An exciton in a polarizable monolayer in a magnetic field

The Rytova–Keldysh attraction with screening length r₀ = 25 is v = ∫₀^∞ e^(−t) dt/√(r² + 625t²). In excitonic units the relative motion in the continuum plane has H = −½∇² + V, with V = −v + 0.125r² for equal masses and zero pseudomomentum in a field B = 1. Enclose E, the third level with angular momentum m = 1.

Bounds are rounded outwards (lower ones down, upper ones up), and coefficients so as to lower each tangent and raise the parabola. Gaps and percentages come from the printed numbers.

On radial functions, with measure r dr, H = −½(d²/dr² + (1/r)d/dr) + 0.5/r² + V. Near 0, v ≈ 0.04 ln(28.07/r) + 0.0016r, and far out v ≈ 1/r − 625/r³. Since V ≥ −1/r, the Coulomb level with two nodes, n = 7/2, gives E ≥ −1²/(2·3.5²) = −2/49. V is convex in 1/r, so it lies above its tangent at r = 2.6, 2.472 − 4.489/r. Hence E ≥ 2.472 − 4.489²/(2·3.5²) ≥ 1.649. V is concave in r², so it lies below the parabola −0.105 + 0.1265r² that touches at r = 3.5. Its frequency is ω = √0.253, so E ≤ −0.105 + 6ω ≤ 2.913.

Some values, each from the unrounded v:
r | r·v | V | tangent | parabola
0.09 | 0.0207 | −0.229 | −47.4 | −0.104
0.3 | 0.0546 | −0.171 | −12.5 | −0.0936
0.8 | 0.115 | −0.0636 | −3.14 | −0.0240
2 | 0.217 | 0.391 | 0.228 | 0.401
3 | 0.281 | 1.03 | 0.976 | 1.03
5 | 0.379 | 3.05 | 1.57 | 3.06
8 | 0.485 | 7.94 | 1.91 | 7.99
20 | 0.705 | 50.0 | 2.25 | 50.5

Temple's E ≥ ⟨H⟩ − variance/(ρ − ⟨H⟩) needs a floor ρ under all but three levels of m = 1. The tangent at r = 3, with n = 9/2, gives 3.317 − 6.859²/(2·4.5²) ≥ 2.155, which is below E. Counting nodes in a staircase below V gives ρ = 3.854.

Lehmann's and Ritz's bounds from r (1 + αr)exp(−αr), with a geometric sequence of α chosen afresh in each row. The moments (uncertified) are Ritz's, and the variance is that of the mixture with the highest Temple bound. Gaps are relative to the last ⟨v⟩.
functions | first α | ratio | ⟨r⟩ | ⟨v⟩ | variance | lower | upper | gap/⟨v⟩ | seconds, given the α
3 | 1.2 | 1.2 | 3.59 | 0.0997 | 0.76 | 1.7 | 3.6 | 19 | 0.01
4 | 1 | 1.2 | 2.66 | 0.113 | 0.50 | 1.9 | 3.5 | 16 | 0.01
5 | 0.9 | 1.3 | 3.44 | 0.0974 | 0.62 | 2.27 | 3.12 | 8.6 | 0.01
7 | 1 | 1.2 | 3.11 | 0.100 | 0.15 | 2.79 | 2.94 | 1.5 | 0.02
10 | 0.9 | 1.2 | 3.15 | 0.0989 | 0.026 | 2.883 | 2.906 | 0.23 | 0.03
14 | 1 | 1.2 | 3.14 | 0.0989 | 0.0071 | 2.8974 | 2.9019 | 0.045 | 0.03
19 | 0.6 | 1.2 | 3.13 | 0.0990 | 0.0015 | 2.90030 | 2.90117 | 0.0088 | 0.05

So 2.90030 ≤ E ≤ 2.90117. Half of the variance comes from r < 5.8 with three functions, and from r < 3.5 with 19. Relative to ⟨v⟩, the earlier lower bounds fall short of the best upper one by 2970% (Coulomb) and 1260% (tangent).

Some low levels:
m, level | tangent | parabola | lower | upper
0, 1 | 0.1139 | 0.3781 | 0.366600 | 0.366603
1, 1 | 0.634 | 0.8915 | 0.885946 | 0.885951
0, 2 | 0.634 | 1.3993 | 1.38556 | 1.38568
2, 1 | 1.143 | 1.3993 | 1.395347 | 1.395374
1, 2 | 1.143 | 1.905 | 1.89493 | 1.89514
0, 3 | 1.143 | 2.409 | 2.3935 | 2.3951
So 2p lies at least 0.499 below 2s.